One qubit and three modes with longitudinal, transverse and tilted coupling

With Pauli matrices X, Y, Z and untruncated oscillators a, b and c, in units of a's quantum,
H = 0.5Z + a†a + 0.5b†b + 0.5c†c + 0.5Z(a + a†) + 0.8X(b + b†) + (X + 0.5Z)(c + c†).
Bound the ground energy E from below, by sums of squares and by constraints on the ground state's moments.

Bounds are rounded outwards (lower ones down, upper ones up). Gaps and percentages come from the printed numbers, unless stated otherwise.

H is real. A Ritz state with up to 20 quanta gives E ≤ −3.829768, which is S ≈ 3.33 below the uncoupled level at −0.500. Dropping the squares A†A with A = 0.5Z + a, 0.5A†A with A = 1.6X + b and 0.5A†A with A = 2X + Z + c leaves −4.03 + 0.5Z, so E ≥ −4.5300, a gap of 0.21 S.

Any other squares A†A may be dropped too, if what remains acts on the qubit alone. Letting A combine a, a†, b, b†, c, c† and qubit operators of the same symmetry gives −4.1627, closing 52% of that gap. Further terms in A, the best pair first, with the runners-up in brackets:
iYc and iYc†: −3.8695, 94% closed (in their place, the pair with iYb would reach about −3.8914 and that with iYa −3.9716).
Zc and Zc†: −3.8444, 98% closed (in their place, the pair with Xb would reach about −3.8518 and that with Zb −3.8574).
iYb and iYb†: −3.8358, 99% closed (in their place, the pair with iYa would reach about −3.8368 and that with Za −3.8394).
Zb and Zb†: −3.8325, 99.6% closed (in their place, the pair with Xb would reach about −3.8348 and that with Xc −3.8349).

Pruned and rounded, such a certificate is H = R + Σ Qᵢⱼvᵢ†vⱼ, with Q positive semidefinite and given by its lower triangle:
v = (X, iY, Z, a, a†, b, b†, iYc, iYc†),
Q = [1.607; −0.25, 0.124; −0.766, 0, 2.109; 0.086, −0.001, 0.319, 0.982; −0.086, −0.001, 0.181, 0, 0.018; 0.666, −0.071, 0.1, 0.007, −0.002, 0.449; 0.134, −0.071, −0.1, 0.002, −0.007, 0, 0.051; −0.444, −0.012, 0.977, 0, 0.09, −0.004, −0.037, 0.487; −0.056, 0.012, 0.023, 0.09, 0, −0.037, −0.004, 0, 0.013].
Expanding reproduces H's terms with oscillators, for example:
Za: 0.319 + 0.181 = 0.5
Xb: 0.666 + 0.134 = 0.8
Xc: 0.977 + 0.023 = 1
Zc: 0.444 + 0.056 = 0.5
a†a: 0.982 + 0.018 = 1
b†b: 0.449 + 0.051 = 0.5
c†c: 0.487 + 0.013 = 0.5
c: −0.012 + 0.012 = 0
Xa: 0.086 − 0.086 = 0
iYa: 0.001 − 0.001 = 0
What remains is R = −3.922, so E ≥ −3.922. This short version closes 87% of the first gap.

Allowing every A that is linear in the oscillators is the same as minimizing ⟨H⟩ over moments of degree 2 with all ⟨A†A⟩ ≥ 0, and gives −3.8314. An eigenstate also has ⟨[H, O]⟩ = 0, which that optimum violates. Of the most violated cases, these four gain most, with shares from unrounded bounds:
[H, Zb] = −0.8iY − 0.5Zb − 1.6i(Yb² + Yb†b) − 2i(Ybc + Yc†b) has the mean 0.086. Imposed alone, it closes 21% of what is left.
[H, Zc] = −0.5 − iY − 0.5Zc − 1.6i(Ybc + Yb†c) − 2i(Yc² + Yc†c) has the mean 0.054. Imposed alone, it closes 6.6% of what is left.
[H, iYb] = −0.8Z + Xb − 0.5iYb + Xab + Xa†b + Xbc + Xc†b − 1.6(Zb² + Zb†b) − 2(Zbc + Zc†b) has the mean 0.087. Imposed alone, it closes 3.0% of what is left.
[H, iYa] = 0.5X + Xa − iYa + Xa² + Xa†a + Xac + Xc†a − 1.6(Zab + Zb†a) − 2(Zac + Zc†a) has the mean −0.031. Imposed alone, it closes 2.8% of what is left.
A ground state has ⟨O†[H, O]⟩ ≥ 0 as well, since O cannot lower its energy. The cases that limit the fourth moments are
O = a²: ⟨Za†²a + 2a†²a²⟩ ≤ 0.
O = ab: ⟨0.8Xa†b†a + 0.5Za†b†b + 1.5a†b†ab⟩ ≤ 0.
O = ac: ⟨Xa†c†a + 0.5(Za†c†a + Za†c†c) + 1.5a†c†ac⟩ ≤ 0.
O = b²: ⟨1.6Xb†²b + b†²b²⟩ ≤ 0.
O = bc: ⟨Xb†c†b + 0.5Zb†c†b + 0.8Xb†c†c + b†c†bc⟩ ≤ 0.
O = c²: ⟨2Xc†²c + Zc†²c + c†²c²⟩ ≤ 0.

In the table O runs over the products whose commutator fits the degree, and ⟨Oᵢ†[H, Oⱼ]⟩ is a positive matrix.
constraints | moments | lower bound | gap/S | time
degree 2: squares | 59 | −3.8314 | 4.9e-4 | 20 ms
and [H, O] | 59 | −3.83009 | 9.7e-5 | 20 ms
and O†[H, O] | 59 | −3.83009 | 9.7e-5 | 30 ms
degree 4: squares alone | 429 | −3.8314 | 4.9e-4 | 0.4 s
and O†[H, O] for O = a², ab, ac, b², bc, c² | 429 | −3.82994 | 5.2e-5 | 0.3 s
and [H, O] | 429 | −3.82988 | 3.4e-5 | 0.4 s
and O†[H, O] | 429 | −3.829861 | 2.8e-5 | 1 s
Squares of degree 4 alone gain nothing, as their quartic terms cannot cancel. The solver's residuals are bounded with the ground state's ‖aᵏψ‖ ≤ 0.5ᵏ, ‖bᵏψ‖ ≤ 1.6ᵏ and ‖cᵏψ‖ ≤ 3ᵏ, which follow from taking those powers for O. Maximizing ⟨H⟩ under the last row's constraints gives E ≤ −3.50 with no trial state.

With ⟨H⟩ held below the Ritz bound, the sixth row encloses these moments of the equal mixture of ground states:
moment | first row's optimum (uncertified) | proved
⟨Z⟩ | −0.386 | [−0.3956, −0.3951]
⟨Za⟩ | −0.108 | [−0.1071, −0.1069]
⟨Xb⟩ | −1.352 | [−1.3497, −1.3494]
⟨Xc⟩ | −2.036 | [−2.0360, −2.0356]
⟨Zc⟩ | −0.880 | [−0.8846, −0.8843]
⟨a²⟩ | 0.054 | [0.0534, 0.0536]
⟨a†a⟩ | 0.041 | [0.0404, 0.0406]
⟨b†b⟩ | 2.145 | [2.1448, 2.1455]
⟨c†c⟩ | 4.941 | [4.953, 4.956]